A particle in a polyomino of 13 squares

· · · A B ·
C D E F G H
I J K L M ·

A to M are unit squares. Bound the lowest eigenvalue λ of the continuum −∇² in the lettered region, with ψ = 0 on its walls. How much does λ rise when one square is removed?

Bounds, including those on each rise, are rounded outwards (lower ones down, upper ones up). Gaps and rises come from the printed bounds.

Enlarging the region lowers λ, so the enclosing 6×3 box gives λ ≥ π²(1/36 + 1/9) ≥ 1.370. Rounding it into a disc of the same area 13 also lowers it (Faber–Krahn), so λ ≥ 2.4048²π/13 ≥ 1.397. Along a wall-to-wall chord of length ℓ, the kinetic energy is at least π²/ℓ² per unit probability. Summed over the axis-parallel chords through a point, 1/ℓ² is 1/36 + 1/9 = 5/36 in F and G; 1/25 + 1/9 = 34/225 in L and M; 1/36 + 1/4 = 5/18 in C, D and E; 1/25 + 1/4 = 29/100 in I, J and K; 1/9 + 1/4 = 13/36 in A and B; 1/36 + 1 = 37/36 in H. So λ ≥ 5π²/36 ≥ 1.370.

The inscribed 5×2 rectangle CDEFGIJKLM gives λ ≤ 29π²/100 ≤ 2.863. A better trial state mixes the normalized ground states of two rectangles, each extended by zero: u₁ on CDEFGIJKLM (5×2, level 2.863) and u₂ on ABFGLM (2×3, level 3.565). Where they overlap, (∫uᵢuⱼ, ∫∇uᵢ·∇uⱼ) is (0.369, 0.551) for u₁u₂. These are rounded to the safe side, and ψ = 2u₁ + u₂ has ∫ψ² ≥ 6.476 and ∫|∇ψ|² ≤ 17.221, so λ ≤ 2.660.

Hersch's method gives each shared edge its own number p, and adds p∫ψ² over that edge to the energy on one side and −p∫ψ² on the other, which changes nothing in total. Each square then separates into intervals with these Robin coefficients at their ends (∞ at walls), and λ is at least the lowest square's level. The table gives each interval's two coefficients and its ground state, with rounded constants and coordinates measured within the square, and adds up the exact levels, each rounded down.

square | x ends: ground state | y ends: ground state | level ≥
A | (∞, 0.24): sin(1.71x) | (−1.21, ∞): sinh(0.811(1−y)) | 2.924 − 0.658 = 2.266
B | (−0.24, ∞): sin(1.40(1−x)) | (−0.9, ∞): sin(0.542(1−y)) | 1.963 + 0.294 = 2.257
C | (∞, −1.07): sinh(0.461x) | (0.01, ∞): sin(1.58(1−y)) | −0.213 + 2.487 = 2.274
D | (1.07, −0.6): sinh(0.386x + 0.38) | (−0.03, ∞): sin(1.55(1−y)) | −0.149 + 2.407 = 2.258
E | (0.6, −0.74): cosh(0.782x + 1.0) | (0.21, ∞): sin(1.69(1−y)) | −0.612 + 2.870 = 2.258
F | (0.74, 0.34): cos(0.980x − 0.65) | (0.38, 1.21): cos(1.14y − 0.32) | 0.961 + 1.295 = 2.256
G | (−0.34, 2.78): sin(0.896(1−x) + 0.31) | (0.76, 0.9): cos(1.20y − 0.56) | 0.803 + 1.450 = 2.253
H | (−2.78, ∞): sinh(2.76(1−x)) | (∞, ∞): sin(πy) | −7.605 + 9.869 = 2.264
I | (∞, −1.06): sinh(0.427x) | (∞, −0.01): sin(1.56y) | −0.183 + 2.447 = 2.264
J | (1.06, −0.66): sinh(0.515x + 0.53) | (∞, 0.03): sin(1.59y) | −0.265 + 2.527 = 2.262
K | (0.66, −0.24): cos(0.479x − 0.94) | (∞, −0.21): sin(1.42y) | 0.229 + 2.028 = 2.257
L | (0.24, 0.41): cos(0.781x − 0.30) | (∞, −0.38): sin(1.28y) | 0.610 + 1.645 = 2.255
M | (−0.41, ∞): sin(1.26(1−x)) | (∞, −0.76): sin(0.828y) | 1.575 + 0.686 = 2.261

Hence λ ≥ 2.253, set by G. Subdividing tightens this. Each row below uses the optimal p on its grid for the lower bound, and Rayleigh–Ritz with piecewise biquadratic functions for the upper one. Graded parts grow as 1:3:5:… from both ends.

parts per side | numbers p | functions | lower | upper | gap/upper | time
1 | 17 | 35 | 2.257 | 2.425 | 6.9% | 6 ms
2 equal | 86 | 173 | 2.313 | 2.404 | 3.8% | 10 ms
4 equal | 380 | 761 | 2.354 | 2.396 | 1.8% | 30 ms
8 equal | 1592 | 3185 | 2.374 | 2.394 | 0.84% | 0.1 s
8 graded | 1592 | 3185 | 2.3820 | 2.3915 | 0.40% | 0.1 s
16 graded | 6512 | 13025 | 2.3884 | 2.3912 | 0.12% | 0.8 s

The certificate's 2.253 closes 86% of the gap between Faber–Krahn's 1.397 and the upper bound 2.3912.

Removing a square can only raise λ. The same method encloses the new level, here for seven of the squares, favouring the well-occupied ones, beside the (uncertified) probability that each held before. Rises are measured from [2.3884, 2.3912].

removed | probability | lower | upper | rise
B | 3.3% | 2.713 | 2.717 | 13% to 14%
D | 3.6% | 2.563 | 2.570 | 7.1% to 7.7%
E | 11% | 3.205 | 3.213 | 34% to 35%
F | 28% | 3.496 | 3.498 | 46% to 47%
G, which cuts off H | 15% | 3.012 | 3.015 | 25% to 27%
L | 14% | 3.480 | 3.484 | 45% to 46%
M | 5.1% | 2.904 | 2.910 | 21% to 22%